Quantum bond vibrations in a C₁₄H₁₀²⁻ skeleton with two four-membered rings and one eight-membered ring

In a Su–Schrieffer–Heeger model without Coulomb terms, 16 π electrons in all, each of spin ½, move on 14 carbon atoms, bonded along 1–2–3–4–5–6–7–8–9–10–3, 4–14–13–5, 6–12–11–7. The one-electron matrix h has −t on each of the 16 bonds, and each t is the coordinate of its own untruncated oscillator, with the potential (t − 1)²/κ and the quantum ω. In units of an unstrained bond's hopping, κ = 0.6 and ω = 0.05. Enclose the ground energy E, counted from the free oscillators' zero-point energy.

Bounds are rounded outwards (lower ones down, upper ones up), and both terms of a bond's energy are rounded so as to lower it. The tables' gaps come from the printed numbers.

At t = 1, det(x + h) = x¹⁴ − 16x¹² + 93x¹⁰ − 242x⁸ + 280x⁶ − 129x⁴ + 22x² − 1. The occupied Hückel levels are −2.501, −2.070, −1.769, −1.251, −0.677, −0.486, −0.265, 0.265, which before rounding give −17.509. A Lewis structure that doubles 1–2, 3–10, 4–14, 5–13, 6–12, 7–11, at t = 1.6, gives E ≤ −6·2.6 = −15.6.

At any geometry the electrons' energy is at least −tr|X| + 2μ, with X = h − μ, and tr|X| ≤ tr(A + XA⁻¹X)/2 for every matrix A > 0. That is quadratic in the t's, so H lies above a set of softened harmonic oscillators. For μ = 0 and a diagonal A, each atom adds −A/2. A bond gains −ct², with c the mean of 1/A on its two atoms, and its ground energy is −c/(1 − κc) + (ω/2)(√(1 − κc) − 1).
A = 2.1, as in McClelland's bound, gives E ≥ −14·1.05 − 16(0.6667 + 0.0039) = −25.4296. Better, take A = 1.5 on the one atom with one bond, 2 on the eight atoms with two bonds and 2.4 on the five atoms with three bonds:
one bond of type 1–2: c = 7/12, 1 − κc = 13/20, energy −0.8975 − 0.0049
four bonds of type 2–2: c = 1/2, 1 − κc = 7/10, energy −0.7143 − 0.0041
seven bonds of type 2–3: c = 11/24, 1 − κc = 29/40, energy −0.6322 − 0.0038
four bonds of type 3–3: c = 5/12, 1 − κc = 3/4, energy −0.5556 − 0.0034
So E ≥ −(1·1.5 + 8·2 + 5·2.4)/2 − 1·0.9024 − 4·0.7184 − 7·0.636 − 4·0.559 = −25.214.

From above, relaxing the bonds to t = 1 + κp, with p the bond order, moves the levels to −3.25, −2.70, −2.40, −1.75, −1.00, −0.81, −0.30, 0.30, at an elastic cost of 3.174. From the unrounded levels, that determinant gives E ≤ −20.632, and mixing in states with one phonon and one electron–hole pair gives E ≤ −20.666 (40 ms). The unrounded levels' HOMO–LUMO gap goes from 0.221 to 0.507. The tables give upper minus lower bound relative to the upper bound's gain over Hückel, here 3.157. The choice A = |X|, with μ at the Fermi level, makes the inequality exact at one geometry. At the relaxed one its diagonal is 1.44, 1.89, 2.08, 1.89, 1.96, 1.95, 1.94, 1.79, 1.80, 1.74, 1.63, 1.60, 1.57, 1.64. The first two rows are worked above, and the last bound is a separate certificate with a full matrix A.
A | E ≥ | gap
a number | −25.4296 | 151%
by number of bonds | −25.214 | 144%
|X| with every t ≈ 1.33 | no bound: the oscillators are unstable | undefined
|X| at the relaxed geometry | no bound: the oscillators are unstable | undefined
optimized (0.3 s) | −20.846 | 5.7%

The optimized A leaves frequencies of 0.07, 0.11, 0.50, 0.54, 0.56, 0.59, 0.60, 0.62, 0.62, 0.66, 0.68, 0.75, 0.80, 0.83, 0.85, 0.87 times ω. Against the determinant it loses 0.214, 26% of that in the potential's minimum and 74% in zero-point energy, while the phonon admixture gains 0.034. Uncertified:
bonds | Hückel p | relaxed t | mean t in the lower bound
1–2 | 0.87 | 1.54 | 1.54
2–3 | 0.46 | 1.24 | 1.24
3–4 | 0.48 | 1.30 | 1.31
3–10 | 0.61 | 1.38 | 1.36
4–5 | 0.28 | 1.10 | 1.18
4–14 | 0.59 | 1.39 | 1.31
5–6 | 0.73 | 1.44 | 1.39
5–13 | 0.47 | 1.32 | 1.27
6–7 | 0.27 | 1.10 | 1.17
6–12 | 0.47 | 1.31 | 1.27
7–8 | 0.59 | 1.36 | 1.37
7–11 | 0.54 | 1.36 | 1.29
8–9 | 0.66 | 1.40 | 1.38
9–10 | 0.58 | 1.35 | 1.36
11–12 | 0.59 | 1.34 | 1.38
13–14 | 0.55 | 1.30 | 1.36

one change | range of relaxed t | E ≥, relaxed A | E ≥, optimized A | E ≤ | gap
ω = 0.03 | as above | unstable | −20.782 | −20.653 | 4.1%
ω = 0.3 | as above | unstable | −21.537 | −20.797 | 23%
ω = 0.5 | as above | unstable | −21.999 | −20.876 | 33%
ω = 1 | as above | unstable | −23.002 | −21.026 | 56%
κ = 0.1 | 1.03 to 1.09 | −18.064 | −18.063 | −18.031 | 6.1%
κ = 0.2 | 1.05 to 1.18 | −18.618 | −18.614 | −18.554 | 5.7%
κ = 0.3 | 1.07 to 1.27 | −19.174 | −19.166 | −19.079 | 5.5%
κ = 1.2 | 1.18 to 2.12 | unstable | −24.391 | −23.912 | 7.5%
κ = 1.5 | 1.19 to 2.41 | unstable | −26.224 | −25.597 | 7.8%